Three-spin clusters in a Heisenberg magnet on a graph of six sites and eleven bonds

Site i has spin sᵢ and spin vector Sᵢ (ħ = 1). Enclose the lowest eigenvalue E₀ of
  (a) H = S₁·S₂ + S₁·S₃ + S₁·S₄ + S₂·S₃ + S₂·S₄ + S₂·S₅ + S₃·S₄ + S₃·S₅ + S₄·S₅ + S₄·S₆ + S₅·S₆, with all spins 1/2
  (b) H = S₁·S₂ + 2S₁·S₃ + S₁·S₄ + S₂·S₃ + 4S₂·S₄ + 4S₂·S₅ + S₃·S₄ + S₃·S₅ + S₄·S₅ + 4S₄·S₆ + 4S₅·S₆, with all spins 1/2
  (c) H = 3S₁·S₂ + 3S₁·S₃ + 2S₁·S₄ + 3S₂·S₃ + 2S₂·S₄ + 3S₂·S₅ + 2S₃·S₄ + 3S₃·S₅ + 2S₄·S₅ + 3S₄·S₆ + 2S₅·S₆, with all spins 1/2

Bounds are rounded outwards (lower ones down, upper ones up). Percentages come from the rounded numbers as printed.

(a) Giving each term its own lowest eigenvalue, E₀ ≥ −33/4. On the doublets of three spins ½, the swaps 2Sᵢ·Sⱼ + ½ act as reflections in mirrors 60° apart. So a cluster with couplings u, v, w has the levels −(u + v + w)/4 ± R/2, with R² = u² + v² + w² − uv − uw − vw, and a quartet at (u + v + w)/4. Split H into these parts:
  (1/2)S₁·S₂ + (1/2)S₁·S₃ + (1/2)S₂·S₃ has R² = 1/4 + 1/4 + 1/4 − 1/4 − 1/4 − 1/4 = 0, minimum −3/8
  (1/2)S₁·S₂ + (1/2)S₁·S₄ + (1/2)S₂·S₄ has R² = 0, minimum −3/8
  (1/2)S₁·S₃ + (1/2)S₁·S₄ + (1/2)S₃·S₄ has R² = 0, minimum −3/8
  (1/2)S₂·S₃ + (1/2)S₂·S₅ + (1/2)S₃·S₅ has R² = 0, minimum −3/8
  (1/2)S₂·S₄ + (1/2)S₂·S₅ + (1/2)S₄·S₅ has R² = 0, minimum −3/8
  (1/2)S₃·S₄ + (1/2)S₃·S₅ + (1/2)S₄·S₅ has R² = 0, minimum −3/8
  S₄·S₆ + S₅·S₆ has R² = 1 + 1 − 1 = 1, minimum −1
The shared terms add up: 1/2 + 1/2 = 1 for S₁·S₂, S₁·S₃, S₂·S₃, S₁·S₄, S₂·S₄, S₃·S₄, S₂·S₅, S₃·S₅, S₄·S₅. So E₀ ≥ −13/4 = −3.25.

For an upper bound, take 3a + 4b − 2c, where a = (1,2)(3,4)(5,6), b = (1,3)(2,5)(4,6), c = (1,6)(2,3)(4,5) are products of singlets (↑↓ − ↓↑)/√2. Between two of them, Sᵢ·Sⱼ is −3/4 or 3/4 times the overlap if their bonds link i to j in an odd or even number of steps, and otherwise 0. So
  ⟨a|H|a⟩ = (3/4)(−1 − 1 − 1) = −9/4
  ⟨a|b⟩ = 1/4, ⟨a|H|b⟩ = (3/16)(−1 − 1 + 1 + 1 − 1 − 1 − 1 − 1 + 1 − 1 − 1) = −15/16
  ⟨a|c⟩ = 1/4, ⟨a|H|c⟩ = (3/16)(−1 + 1 − 1 − 1 + 1 − 1 − 1 + 1 − 1 + 1 − 1) = −9/16
  ⟨b|H|b⟩ = (3/4)(−1 − 1 − 1) = −9/4
  ⟨b|c⟩ = 1/4, ⟨b|H|c⟩ = (3/16)(1 − 1 + 1 − 1 + 1 − 1 − 1 + 1 − 1 − 1 + 1) = −3/16
  ⟨c|H|c⟩ = (3/4)(−1 − 1) = −3/2
and ⟨H⟩ = [9·(−9/4) + 24·(−15/16) − 12·(−9/16) + 16·(−9/4) − 16·(−3/16) + 4·(−3/2)]/[9 + 24·(1/4) − 12·(1/4) + 16 − 16·(1/4) + 4] = −75/28 ≤ −2.6785.

Hence −3.25 ≤ E₀ ≤ −2.6785, a gap of 21% of the trial energy's depth below the spectrum's mean (at 0). Numerically (uncertified) E₀ ≈ −2.7016, so the lower bound has 96% of the slack.

(b) Term by term, E₀ ≥ −18. Split H into these parts:
  (1/2)S₁·S₂ + (1/2)S₁·S₃ + (1/2)S₂·S₃ has R² = 0, minimum −3/8
  (1/2)S₁·S₂ + (1/2)S₁·S₄ + (1/2)S₂·S₄ has R² = 0, minimum −3/8
  S₁·S₃ + (1/2)S₁·S₄ + S₃·S₄ has R² = 1 + 1/4 + 1 − 1/2 − 1 − 1/2 = 1/4, minimum −7/8
  (1/2)S₁·S₃ + (1/2)S₃·S₅ has R² = 1/4 + 1/4 − 1/4 = 1/4, minimum −1/2
  (1/2)S₂·S₃ + (1/2)S₂·S₅ + (1/2)S₃·S₅ has R² = 0, minimum −3/8
  S₂·S₄ + S₂·S₅ + S₄·S₅ has R² = 1 + 1 + 1 − 1 − 1 − 1 = 0, minimum −3/4
  (5/2)S₂·S₄ + (5/2)S₄·S₆ has R² = 25/4 + 25/4 − 25/4 = 25/4, minimum −5/2
  (5/2)S₂·S₅ + (5/2)S₅·S₆ has R² = 25/4, minimum −5/2
  (3/2)S₄·S₆ + (3/2)S₅·S₆ has R² = 9/4 + 9/4 − 9/4 = 9/4, minimum −3/2
Here 1/2 + 1/2 = 1 for S₁·S₂, S₂·S₃, S₁·S₄, S₃·S₅; 1/2 + 1 + 1/2 = 2 for S₁·S₃; 1/2 + 1 + 5/2 = 4 for S₂·S₄, S₂·S₅; 5/2 + 3/2 = 4 for S₄·S₆, S₅·S₆. So E₀ ≥ −39/4 = −9.75.

For an upper bound, take the state with
  S₄ + S₅ (spin 1) and S₂ + S₆ (spin 1) coupled to spin 0, with scalar product −2
  the singlet S₁·S₃ = −3/4
In a group of sites at its largest spin p, Sᵢ acts as sᵢ/p times the group's spin, and an inner bond gives sᵢsⱼ. A bond between separate factors of the state gives ⟨Sᵢᶻ⟩⟨Sⱼᶻ⟩. This gives ⟨H⟩ = 2·(−3/4) + 4·(−1/2) + 4·(−1/2) + 1/4 + 4·(−1/2) + 4·(−1/2) = −37/4 = −9.25.

Hence −9.75 ≤ E₀ ≤ −9.25, a gap of 5.4% of the trial energy's depth below the spectrum's mean (at 0). Numerically E₀ ≈ −9.2827, so the lower bound has 93% of the slack.

(c) Term by term, E₀ ≥ −21. Split H into these parts:
  (5/4)S₁·S₂ + (5/4)S₁·S₃ + (5/4)S₂·S₃ has R² = 25/16 + 25/16 + 25/16 − 25/16 − 25/16 − 25/16 = 0, minimum −15/16
  (3/4)S₁·S₂ + (3/4)S₁·S₄ + (3/4)S₂·S₄ has R² = 9/16 + 9/16 + 9/16 − 9/16 − 9/16 − 9/16 = 0, minimum −9/16
  S₁·S₂ + S₂·S₅ has R² = 1, minimum −1
  (5/4)S₁·S₃ + (5/4)S₁·S₄ + (5/4)S₃·S₄ has R² = 0, minimum −15/16
  (1/2)S₁·S₃ + (1/2)S₃·S₅ has R² = 1/4, minimum −1/2
  (7/4)S₂·S₃ + (7/4)S₂·S₅ + (7/4)S₃·S₅ has R² = 49/16 + 49/16 + 49/16 − 49/16 − 49/16 − 49/16 = 0, minimum −21/16
  (1/4)S₂·S₄ + (1/4)S₂·S₅ + (1/4)S₄·S₅ has R² = 1/16 + 1/16 + 1/16 − 1/16 − 1/16 − 1/16 = 0, minimum −3/16
  S₂·S₄ + S₄·S₆ has R² = 1, minimum −1
  (3/4)S₃·S₄ + (3/4)S₃·S₅ + (3/4)S₄·S₅ has R² = 0, minimum −9/16
  S₄·S₅ + 2S₄·S₆ + 2S₅·S₆ has R² = 1 + 4 + 4 − 2 − 2 − 4 = 1, minimum −7/4
Here 5/4 + 3/4 + 1 = 3 for S₁·S₂; 5/4 + 5/4 + 1/2 = 3 for S₁·S₃; 5/4 + 7/4 = 3 for S₂·S₃; 3/4 + 5/4 = 2 for S₁·S₄; 3/4 + 1/4 + 1 = 2 for S₂·S₄; 1 + 7/4 + 1/4 = 3 for S₂·S₅; 5/4 + 3/4 = 2 for S₃·S₄; 1/2 + 7/4 + 3/4 = 3 for S₃·S₅; 1/4 + 3/4 + 1 = 2 for S₄·S₅; 1 + 2 = 3 for S₄·S₆. So E₀ ≥ −35/4 = −8.75.

For an upper bound, take a + 2b + 2c, where a = (1,2)(3,4)(5,6), b = (1,3)(2,5)(4,6), c = (1,2)(3,5)(4,6). Between two of them, Sᵢ·Sⱼ is −3/4 or 3/4 times the overlap if their bonds link i to j in an odd or even number of steps, and otherwise 0. So
  ⟨a|H|a⟩ = (3/4)(−3 − 2 − 2) = −21/4
  ⟨a|b⟩ = 1/4, ⟨a|H|b⟩ = (3/16)(−3 − 3 + 2 + 3 − 2 − 3 − 2 − 3 + 2 − 3 − 2) = −21/8
  ⟨a|c⟩ = 1/2, ⟨a|H|c⟩ = (3/8)(−3 − 2 − 3 + 2 − 3 − 2) = −33/8
  ⟨b|H|b⟩ = (3/4)(−3 − 3 − 3) = −27/4
  ⟨b|c⟩ = 1/2, ⟨b|H|c⟩ = (3/8)(−3 − 3 + 3 − 3 − 3 − 3) = −9/2
  ⟨c|H|c⟩ = (3/4)(−3 − 3 − 3) = −27/4
and ⟨H⟩ = [−21/4 + 4·(−21/8) + 4·(−33/8) + 4·(−27/4) + 8·(−9/2) + 4·(−27/4)]/[1 + 4·(1/4) + 4·(1/2) + 4 + 8·(1/2) + 4] = −489/64 ≤ −7.6406.

Hence −8.75 ≤ E₀ ≤ −7.6406, a gap of 15% of the trial energy's depth below the spectrum's mean (at 0). Numerically E₀ ≈ −7.6926, so the lower bound has 95% of the slack.